Lower bounds from smaller clusters, for a biexciton with hole masses 3 and 1 and electron masses 10 and 3 in a plane

Four point charges move in a continuous plane, with H = Σ pᵢ²/2mᵢ + Σᵢ<ⱼ qᵢqⱼ/rᵢⱼ and ħ = 1. Particles 1 to 4 have charges −1, +1, −1, +1 and masses 10, 3, 3, 1. E is the bottom of the spectrum, at zero total momentum. Labels such as 12 name groups of particles. Bound E by splitting H.

Bounds are rounded outwards (lower ones down, upper ones up). Gaps, and percentages of them, come from the printed numbers.

If H is split into pieces, E is at least the sum of their ground energies. An attraction −g/r with kinetic energy νk²/2, where the momentum k is conjugate to the separation, has the ground energy −2g²/ν. An isolated pair has ν = 1/mᵢ + 1/mⱼ:
attracting pairs | g | ν | energy alone
12 | 1 | 13/30 | −60/13
14 | 1 | 1.1 | −20/11
23 | 1 | 2/3 | −3
34 | 1 | 4/3 | −1.5

Drop the repulsions (13, 24) and divide each particle's kinetic energy equally among its attractions. Rounded down, the pairs get ν₁₂ = 0.2166; ν₁₄ = 0.55; ν₂₃ = 1/3; ν₃₄ = 2/3, so E ≥ −2[1/0.2166 + 1/0.55 + 1/(1/3) + 1/(2/3)] ≥ −21.870. Better, particle 1 gives all to 12; 2 gives 0.85 to 12 and 0.15 to 23; 3 gives all to 23; 4 gives 0.5 to 14 and 0.5 to 34. Then ν₁₂ = ν₂₃ = 0.3833; ν₁₄ = ν₃₄ = 0.5, and E ≥ −2[2 × 1/0.3833 + 2 × 1/0.5] ≥ −18.436.

At zero total momentum p₁ can be eliminated, and any combination Σcₙpₙ with cⱼ − cᵢ = 1 (and c₁ = 0) is conjugate to the separation of i and j. A semidefinite program picks
k₁₂ = p₂ + 0.477p₃ + 0.268p₄, ν₁₂ = 0.382
k₁₄ = 0.083p₂ + 0.193p₃ + p₄, ν₁₄ = 0.687
k₂₃ = −0.293p₂ + 0.707p₃ + 0.201p₄, ν₂₃ = 0.51
k₃₄ = −0.056p₂ − 0.298p₃ + 0.702p₄, ν₃₄ = 0.737
To three decimals, Σνk² is 0.433p₂² + 0.433p₃² + 1.098p₄² + 0.2p₂·p₃ + 0.201p₂·p₄ + 0.199p₃·p₄, and twice the kinetic energy is 0.433p₂² + 0.433p₃² + 1.1p₄² + 0.2p₂·p₃ + 0.2p₂·p₄ + 0.2p₃·p₄. Unrounded, the latter minus the former is positive semidefinite. So E ≥ −2[1/0.382 + 1/0.687 + 1/0.51 + 1/0.737] ≥ −14.783.

A triple can also keep part of a repulsion. Each takes a positive part of the kinetic form, which fixes its three ν (rounded here, with their shares of the isolated values; the rest of each is spent in triples that lack that pair). Its energy is at least inf (hφ)/φ for its Hamiltonian h and any φ > 0 (Barta). Here log φ is a polynomial of 255 terms in compactified distances, and Bernstein expansions verify the infimum. With optimized shares:
124: potential −0.42/r₁₂ − 0.72/r₁₄ + 0.68/r₂₄, with ν₁₂ = 0.1752 (40%), ν₁₄ = 0.4859 (44%), ν₂₄ = 0.3000 (23%). Its pair 14 alone would have −2.134, and the triple is above −2.1672.
123: potential −0.58/r₁₂ − 0.77/r₂₃ + 0.83/r₁₃, with ν₁₂ = 0.2551 (59%), ν₂₃ = 0.4476 (67%), ν₁₃ = 0.1079 (25%). Its pair 23 alone would have −2.649, and the triple is above −2.9255, by a smaller φ of 107 terms.
234: potential −0.23/r₂₃ − 0.57/r₃₄ + 0.32/r₂₄, with ν₂₃ = 0.1775 (27%), ν₃₄ = 0.5752 (43%), ν₂₄ = 0.1651 (12%). Its pair 34 alone would have −1.130, and the triple is above −1.1536.
134: potential −0.28/r₁₄ − 0.43/r₃₄ + 0.17/r₁₃, with ν₁₄ = 0.4338 (39%), ν₃₄ = 0.5537 (42%), ν₁₃ = 0.0234 (5.4%). Its pair 34 alone would have −0.6679, and the triple is above −1.0260, by a smaller φ of 71 terms.
So E ≥ −2.1672 − 2.9255 − 1.1536 − 1.0260 ≥ −7.273.

From above, 200 correlated Gaussians give E ≤ −6.284, in ball arithmetic. Relative to that energy:
pieces | E ≥ | gap | seconds
pairs, equal shares | −21.870 | 248% | –
pairs, tuned shares | −18.436 | 193% | –
pairs, mixed momenta | −14.783 | 135% | 0.03
triples | −7.273 | 16% | 380
Thus −7.273 ≤ E ≤ −6.284, from the row for triples. Triples close 88% of the gap that pairs leave.

The rest is uncertified. The triples' own trial energies add up to −7.018, so up to about 26% of their gap comes from bounding them, and the rest from the splitting. With the repulsions dropped, the best triples would give about −14.1. In the Gaussian state the repulsion is 2.07 (13) and 1.82 (24), or 46% of the pairs' gap of 8.499. Each triple's mean in that state exceeds its bound. The last column is the loss, relative to |E|, of the best splitting without that triple and its copies.
triple | mean | excess, over all copies | loss without it
124 | −1.8787 | 0.2885 | 14%
123 | −2.6495 | 0.2760 | 35%
234 | −0.9428 | 0.2108 | 6.8%
134 | −0.8137 | 0.2123 | 2.9%

The relaxations' optimal ⟨1/r⟩, beside the Gaussian state's:
pairs | coupling | pairs' optimum | triples' optimum | Gaussians
12 | −1 | 10.5 | 7.5 | 8.42
13 | +1 | dropped | 2.0 | 2.07
14 | −1 | 5.82 | 3.0 | 2.19
23 | −1 | 7.84 | 3.8 | 2.91
24 | +1 | dropped | 1.6 | 1.82
34 | −1 | 5.43 | 3.3 | 2.93